Gap of a frustration-free condensate with 4 modes

N bosons with annihilators a, b, c, d have the Hamiltonian H/N, where H = B₁†B₁ + 2B₂†B₂ + 3B₃†B₃ + 3B₄†B₄ + 2B₅†B₅ + B₆†B₆ and
B₁ = a² − b²
B₂ = 2ac − bd
B₃ = ad − 2bc
B₄ = 2bc − bd
B₅ = 4c² − d²
B₆ = 2cd − d²
Bound the least nonzero level Δ as N → ∞.

All bounds are rounded outwards (lower ones down, upper ones up). The percentage width comes from the printed bounds.

H is a sum of positive terms hᵢⱼ, one for each pair of particles. On monomials in the creation operators it acts by differentiation, and is an integer matrix. It conserves n(c) + n(d). Two particles: H = [[2,−2], [−2,2]] on a²,b²; H = [[8,0,0,−4], [0,3,−6,0], [0,−6,24,−6], [−4,0,−6,5]] on ac,ad,bc,bd; H = [[64,0,−16], [0,4,−4], [−16,−2,6]] on c²,cd,d²; and H = 0 on any other pair. So a pair term has norm at most 68.129.

Upper bounds. A condensate φ on which every B vanishes has zero energy. Move one boson to an eigenvector of the weighted sum of ∇B∇Bᵀ/|φ|². That state is an eigenstate of H/N up to an error of order 1/√N, so each nonzero eigenvalue x is at least Δ. A search for condensates with low x gave these examples. By amplitudes a:b:c:d,
1:−1:0:0 has [[2,2,0,0], [2,2,0,0], [0,0,16,2], [0,0,2,4]], x(x − 4)(x² − 20x + 60) = 0, so Δ ≤ 10 − 2√10 ≤ 3.6755.
0:0:1:2 has [[20,−20,0,0], [−20,20,0,0], [0,0,144,−72], [0,0,−72,36]]/5, x²(x − 8)(x − 36) = 0, so Δ ≤ 8.
6:6:1:2 has [[164,−164,−24,12], [−164,164,24,−12], [−24,24,1296,−648], [12,−12,−648,324]]/77, x²(5929x² − 149996x + 529920) = 0, so Δ ≤ 4.246.
1:1:1:2 has [[24,−24,−4,2], [−24,24,4,−2], [−4,4,176,−88], [2,−2,−88,44]]/7, x²(49x² − 1876x + 10520) = 0, so Δ ≤ (134 − 26√11)/7 ≤ 6.824.
1:1:2:4 has [[42,−42,−4,2], [−42,42,4,−2], [−4,4,304,−152], [2,−2,−152,76]]/11, x²(121x² − 5104x + 31880) = 0, so Δ ≤ 7.625.

Lower bounds. H² sums products of pair terms that coincide (≥ 0), share one particle (T) or are disjoint (R ≥ 0). If T + tR ≥ κH for n particles and some fixed t, averaging over the n-subsets of N particles gives T + tR(n − 3)/(N − 3) ≥ κH(N − 2)/(n − 2). For large N the left side is at most H², so Δ ≥ κ/(n − 2). For n = 3, κ is the least generalized eigenvalue away from the zero mode. On the classes of connected states on which H acts, leaving out repeated spectra:
a³,ab²: H = [[6,−2], [−6,2]], T = [[24,−8], [−24,8]], κ = 4
a²c,a²d,abc,abd,b²c,b²d: H = [[18,0,0,−4,−2,0], [0,8,−6,0,0,−2], [0,−12,32,−6,0,−8], [−8,0,−6,8,−12,0], [−2,0,0,−6,50,−12], [0,−2,−4,0,−12,12]], T = [[192,0,0,−40,−80,24], [0,42,−70,0,24,16], [0,−140,436,−66,120,−224], [−80,0,−66,82,−356,120], [−80,24,60,−178,1416,−396], [24,16,−112,60,−396,162]], κ = 0.7418
ac²,acd,ad²,bc²,bcd,bd²: H = [[80,0,−16,0,−4,0], [0,15,−4,−12,0,−8], [−16,−2,12,0,−6,0], [0,−6,0,112,−6,−16], [−8,0,−12,−12,33,−16], [0,−4,0,−16,−8,16]], T = [[2176,0,−304,0,−304,64], [0,188,−68,−1072,100,48], [−304,−34,90,96,−44,40], [0,−536,96,7296,−600,−784], [−608,100,−88,−1200,644,−204], [64,24,40,−784,−102,218]], κ = 1.389
c³,c²d,cd²,d³: H = [[192,0,−16,0], [0,72,−4,−48], [−48,−4,14,−12], [0,−16,−4,18]], T = [[24576,0,−2176,192], [0,1568,−176,−912], [−6528,−176,680,−72], [192,−304,−24,240]], 11κ³ − 1748κ² + 45296κ − 257920 = 0, κ = 8.093
So Δ ≥ 0.741.
For n = 4, t = 1, κ is the least generalized eigenvalue away from the zero mode. On the classes of connected states on which H acts:
a⁴,a²b²,b⁴: H = [[12,−2,0], [−12,4,−12], [0,−2,12]], T + R = [[120,−24,24], [−144,48,−144], [24,−24,120]], (κ − 8)(κ − 12) = 0, κ = 8
a³b,ab³: H = [[6,−6], [−6,6]], T + R = [[48,−48], [−48,48]], κ = 8
the 8 states connected to a³c: κ = 4.344
the 9 states connected to a²c²: κ = 7.425
the 8 states connected to ac³: κ = 7.528
c⁴,c³d,c²d²,cd³,d⁴: H = [[384,0,−16,0,0], [0,204,−4,−48,0], [−96,−6,86,−12,−96], [0,−48,−8,30,−24], [0,0,−16,−6,36]], T + R = [[122880,0,−6400,192,1536], [0,30816,−864,−7824,1536], [−38400,−1296,5840,−504,−4704], [768,−7824,−336,2472,−576], [1536,384,−784,−144,1176]], κ = 21.69
So Δ ≥ 2.17.

Lower bounds on Δ as n grows. Knabe's version uses only the n-particle gap ε and the pair term's norm, and the other columns are κ/(n − 2):
n | largest matrix | gap ε of H ≥ | Knabe (ε − 68.129)/(n − 2) | t = 0 | t = 1 | t = 100 | seconds
3 | 6 | 5.713 | none | 0.741 | 0.741 | 0.741 | 0.04
4 | 9 | 9.243 | none | 1.94 | 2.17 | 3.57 | 0.06
5 | 12 | 12.89 | none | 2.21 | 2.52 | 3.625 | 0.07
7 | 20 | 20.25 | none | 2.44 | 2.85 | 3.650 | 0.09
10 | 36 | 31.31 | none | 2.62 | 3.10 | 3.661 | 0.1
15 | 72 | 49.72 | none | 2.79 | 3.30 | 3.6672 | 0.3
25 | 182 | 86.51 | 0.799 | 2.99 | 3.45 | 3.6709 | 2

So 3.6709 ≤ Δ ≤ 3.6755, a width of 0.13% of the upper bound. A worst state (uncertified) at n = 25, t = 100 has mean composition 48:48:<1:4%, against 50:50:0:0% for the best condensate above.